The 2pπ level of MgH¹²⁺ at R = 0.6 bohr

An electron in ℝ³ has H = −½Δ − 12/r_A − 1/r_B in atomic units, with A and B fixed 0.6 apart. In ξ = (r_A+r_B)/0.6 and η = (r_B−r_A)/0.6, 2pπ has axial angular momentum m = 1, no node in ξ and no node in η. We enclose the 2pπ eigenvalue E.

Bounds are rounded outwards (lower ones down, upper ones up). Gaps and percentages come from the printed numbers, unless stated otherwise.

At R = 0 the level is the 2p state of charge 13, at −169/8. At large R, 2pπ becomes A's n = 2 parabolic state with n₁ = 0, n₂ = 0, at −18. The multipole series −18 − 1/R + 1/(24R³) estimates −19.474, without proof.

With E = −(50/9)p², 2r_Ar_B(H−E) splits into
X = −∂(ξ²−1)∂ + 1/(ξ²−1) + p²(ξ²−1) − 7.8ξ on ξ > 1 and Y = −∂(1−η²)∂ + 1/(1−η²) + p²(1−η²) − 6.6η on |η| < 1.
Let α be X's lowest eigenvalue, and β Y's lowest. Both grow with p, and they cancel at the p of 2pπ. So any p and λ with α ≥ λ ≥ −β prove E ≥ −(50/9)p², and the reverse inequalities prove the reverse.

For a lower bound take p = 1.9 and λ = −2.4, and put ν = 7.8/2p = 39/19 and x = 3.8(ξ−1). Expand in Laguerre functions, f = √x e^(−x/2) Σ cₖLₖ⁽¹⁾(x), whose squared norms go as the binomials C(k+1,1). X is the diagonal 7.6(k+1) − ν(ν−1) − 7.8, plus D†D with D = x d/dx + x/2 − 20/19, minus 1.9/(x+7.6). D†D is a sum of squares that link neighbouring k. The last term is −1/4 plus more squares, since f²x/(x+7.6) is the minimum of (f−d)² + xd²/7.6 over a second series d with coefficients dₖ. Dropping the squares that reach k ≥ 2 can only lower X + 2.4. It leaves a diagonal tail ≥ 14.9 and this form, exact in the proof and rounded here:
−0.2107c₀² + 14.78c₁² + (0.5526c₀ + 2c₁)² + 0.25(c₀ − d₀)² + 0.5(c₁ − d₁)² + 0.06579(d₀ − d₁)².
Gaussian elimination, here and below on the exact form, gives the pivots 0.316 (d₀), 0.147 (c₀), 0.534 (d₁), 10.9 (c₁). Each negative one counts an eigenvalue under λ, and with no negative pivot, α ≥ −2.4.

On series Σ (2l+1)uₗPₗ⁽¹⁾(η) of associated Legendre functions, Y − 2.4 has the form Σ C(l+1,2)[(2l+1)(l²+l−9)uₗ² + 6.6(l+2)(uₗ−uₗ₊₁)² + 3.61(l+2)(l+3)(uₗ−uₗ₊₂)²/(2l+3)]. Dropping the squares that reach l ≥ 5 leaves a tail ≥ 21 and this symmetric 4×4 band matrix:
l | diagonal | to l+1 | to l+2 | pivot
1 | 7.464 | −19.8 | −8.664 | 7.46
2 | 84.94 | −79.2 | −30.94 | 32.4
3 | 411.9 | −198 | – | 79.7
4 | 1219 | – | – | 93.9
With no negative pivot, β ≥ 2.4 and E ≥ −(50/9)(1.9)² ≥ −20.06.

For an upper bound keep every square, but set the coefficients with k ≥ 2 or l ≥ 5 to zero, which can only raise α and β. At p = 1.87, λ = −2.5 and ν = 390/187, X + 2.5 gives
−0.3340c₀² + 14.29c₁² + (0.5856c₀ + 2c₁)² + 2(−0.4144c₁)² + 0.25(c₀ − d₀)² + 0.5(c₁ − d₁)² + 0.06684(d₀ − d₁)² + 0.2005d₁²,
which is about −0.88 at (d₀, c₀, d₁, c₁) = (10, 13, 0, −1), so α < −2.5. Y − 2.5 gives Σ C(l+1,2)[(2l+1)(l²+l−9.1)uₗ² + 6.6(l+2)(uₗ−uₗ₊₁)² + 3.4969(l+2)(l+3)(uₗ−uₗ₊₂)²/(2l+3)], which is about −119 at (u₁, u₂, u₃, u₄) = (100, 32, 8, 1). So β < 2.5 and E < −19.42.

Keeping N Laguerre and L Legendre terms, and tuning p, gives these bounds on E. The spreads are the distances between the two bounds on α, and on β, at the true p.
N | L | α spread | β spread | lower | upper | gap/(−E) | time
0 | 0 | – | – | −57.9 | none | – | 6 ms
2 | 2 | 0.002 | 5 | −37.7 | −18.2 | 100% | 8 ms
2 | 4 | 0.002 | 0.1 | −19.83 | −19.47 | 1.8% | 8 ms
2 | 6 | 0.002 | 0.0003 | −19.4966 | −19.4922 | 0.023% | 7 ms
3 | 8 | 4×10⁻⁵ | 2×10⁻⁷ | −19.493130 | −19.493042 | 0.00045% | 7 ms
4 | 8 | 2×10⁻⁶ | 2×10⁻⁷ | −19.4930692 | −19.4930645 | 2.4×10⁻⁵% | 7 ms
5 | 8 | 1×10⁻⁷ | 2×10⁻⁷ | −19.49306636 | −19.49306563 | 3.7×10⁻⁶% | 7 ms
The first row, with no squares, solves 4p + 3.9/p − 15.21/p² = 12.65. With long cuts but one whole group of squares omitted, the bound is −30.8 without 6.6(1−η) (58% too low), −28.2 without p²(1−η²) (45% too low), −20.08 without D†D (3.0% too low) and −19.62 without the differences of the dₖ (0.65% too low). The estimate −19.474 was 0.098% too high.

Uncertified, the eigenfunctions of X and Y for 2pπ have ⟨ξ⟩ = 1.601, ⟨ξ²⟩ = 2.738, ⟨η⟩ = 0.537 and ⟨η²⟩ = 0.383. So ⟨1/r_A⟩ = (10/3)(1.601 + 0.537)/(2.738 − 0.383) = 3.03, ⟨1/r_B⟩ = (10/3)(1.601 − 0.537)/(2.738 − 0.383) = 1.51. Their unrounded values give ⟨−½Δ⟩ = 18.3 and, by the virial theorem, dE/dR = 1.9.

Changing the number of η nodes from 0, cuts that reach a gap of 0.01% before rounding give:
level | ξ, η nodes | p | N | L | E
2pπ | 0, 0 | 1.9 | 3 | 6 | [−19.494, −19.493]
3dπ | 0, 1 | 1.3 | 3 | 6 | [−9.3641, −9.3632]
4fπ | 0, 2 | 0.98 | 4 | 7 | [−5.3305, −5.3304]
5gπ | 0, 3 | 0.78 | 5 | 7 | [−3.3947, −3.3944]
6hπ | 0, 4 | 0.65 | 5 | 8 | [−2.3521, −2.3518]